Weighted Anderson clusters for the spin-(1, ½, ½, 1) Heisenberg dimer–plaquette chain

Each cell n ∈ ℤ has spins aₙ, bₙ, cₙ and dₙ of lengths 1, ½, ½ and 1 (ħ = 1), and

H = Σₙ [aₙ·bₙ + aₙ·cₙ + bₙ·dₙ + cₙ·dₙ + 0.25 bₙ·cₙ + 1.5 dₙ·aₙ₊₁].

Bound the ground-state energy per cell, e, by sharing each coupling among its copies in a finite cluster, equally and then optimally.

Gaps come from the printed, rounded bounds.

If the translates of K add up to H, then e is at least K's lowest level. All bounds are verified and rounded outwards. On the consecutive sites a₁, b₁, c₁, d₁, a₂, b₂, c₂ (written a₁…c₂), equal shares give

K = (1/2) (a₁·b₁ + a₂·b₂ + a₁·c₁ + a₂·c₂) + b₁·d₁ + c₁·d₁ + (1/8) (b₁·c₁ + b₂·c₂) + (3/2) d₁·a₂.

The lowest sectors of K begin at −4.721 for total spin 0 (13 multiplets), −5.004 for 1 (30), −4.239 for 2 (29) and −3.116 for 3 (17). So e ≥ −5.004.

The lowest multiplet has ⟨a₁·b₁⟩ = −0.75 and ⟨a₂·b₂⟩ = −0.64; ⟨a₁·c₁⟩ = −0.75 and ⟨a₂·c₂⟩ = −0.64. To first order, moving part of a positive coupling to a copy with a higher mean raises the level. Optimizing and rounding gives

K = 0.4 a₁·b₁ + 0.6 a₂·b₂ + 0.4 a₁·c₁ + 0.6 a₂·c₂ + b₁·d₁ + c₁·d₁ + 0.125 b₁·c₁ + 0.125 b₂·c₂ + 1.5 d₁·a₂.

The lowest sectors of K begin at −4.724 for total spin 0, −4.989 for 1, −4.258 for 2 and −3.160 for 3. So e ≥ −4.989. This cluster's −4.988 in the table below uses the shares before rounding.

Matrix-product states of bond dimension χ give e ≤ −4.486 (χ = 2), −4.772 (χ = 4), −4.862 (χ = 8), −4.867 (χ = 16) and −4.868 (χ = 32 to 48). For 11 of the 22 clusters tried, picked by their results, the table has the lower bound with equal shares, that level's total spin, and the bound with optimized shares. A gap is the distance to −4.868 as a fraction of |e| ≈ 4.868.

cluster | spins | states | equal shares | total spin | gap | optimized | gap | time
a₁…a₂ | 5 | 108 | −5.477 | 0 | 13% | −5.477 | 13% | 0.02 s
b₁…c₂ | 6 | 144 | −5.218 | 0 | 7.2% | −5.218 | 7.2% | 0.02 s
a₁…b₂ | 6 | 216 | −5.222 | ½ | 7.3% | −5.220 | 7.2% | 0.02 s
c₁…d₂ | 6 | 216 | −5.222 | ½ | 7.3% | −5.220 | 7.2% | 0.02 s
d₁…a₃ | 6 | 324 | −4.988 | 1 | 2.5% | −4.988 | 2.5% | 0.01 s
a₁…c₂ | 7 | 432 | −5.004 | 1 | 2.8% | −4.988 | 2.5% | 0.03 s
b₁…a₃ | 8 | 1296 | −5.169 | 0 | 6.2% | −4.988 | 2.5% | 0.09 s
b₁…b₃ | 9 | 2592 | −5.100 | ½ | 4.8% | −4.961 | 1.9% | 0.1 s
a₁…a₃ | 9 | 3888 | −5.040 | 1 | 3.5% | −4.931 | 1.3% | 0.2 s
b₁…c₃ | 10 | 5184 | −4.948 | 1 | 1.6% | −4.916 | 0.99% | 0.3 s
a₁…c₃ | 11 | 15552 | −4.997 | 0 | 2.6% | −4.916 | 0.99% | 1 s

So −4.916 ≤ e ≤ −4.868. The lower bound comes from the row b₁…c₃, whose shares are listed below. The cluster a₁…b₂, which cuts d₀·a₁ on the left and a₂·c₂, b₂·d₂, b₂·c₂ on the right, leaves an optimized gap of 0.352, which is 2.9 times the 0.120 of d₁…a₃, which cuts b₁·d₁, c₁·d₁ on the left and a₃·b₃, a₃·c₃ on the right. On b₁…b₃ optimizing gains 0.139. With the rest kept equal, reweighting aₙ·bₙ, bₙ·dₙ and cₙ·dₙ alone recovers 93% of the unrounded gain; bₙ·cₙ alone, 6%; dₙ·aₙ₊₁ alone, 15% (separate gains need not add up).

On b₁…c₃, the rounded shares below, listed from left to right, prove e ≥ −4.916. At the optimum, some state of the lowest level gives all copies of a term one mean. The means are uncertified.

term | copies' means at equal shares | new shares | common mean at the optimum | trial state
aₙ·bₙ | −0.67, −0.74 | 0.72, 0.28 | −0.684 | −0.671
aₙ·cₙ | −0.67, −0.74 | 0.72, 0.28 | −0.684 | −0.671
bₙ·dₙ | −0.74, −0.67 | 0.28, 0.72 | −0.684 | −0.671
cₙ·dₙ | −0.74, −0.67 | 0.28, 0.72 | −0.684 | −0.671
bₙ·cₙ | 0.25, 0.25, 0.25 | 0.08, 0.09, 0.08 | 0.250 | 0.250
dₙ·aₙ₊₁ | −1.46, −1.46 | 0.75, 0.75 | −1.495 | −1.499

Periodic rings have the uncertified energies per cell −4.9869 for 2 cells (below [−4.916, −4.868]) and −4.8153 for 3 (above).

With coupling J on dₙ·aₙ₊₁, the cluster a₁…c₂ has these rounded best shares. The upper bounds use χ ≤ 16.

J | equal-share bound | shares of aₙ·bₙ | aₙ·cₙ | bₙ·cₙ | e ≥ | e ≤
0.375 | −3.460 | 0.75, 0.25 | 0.75, 0.25 | 0.125, 0.125 | −3.393 | −3.321
0.75 | −3.902 | 0.6, 0.4 | 0.6, 0.4 | 0.125, 0.125 | −3.895 | −3.798
2.25 | −6.244 | 0.25, 0.75 | 0.25, 0.75 | 0.125, 0.125 | −6.171 | −6.036
3 | −7.568 | 0.25, 0.75 | 0.25, 0.75 | 0.125, 0.125 | −7.430 | −7.280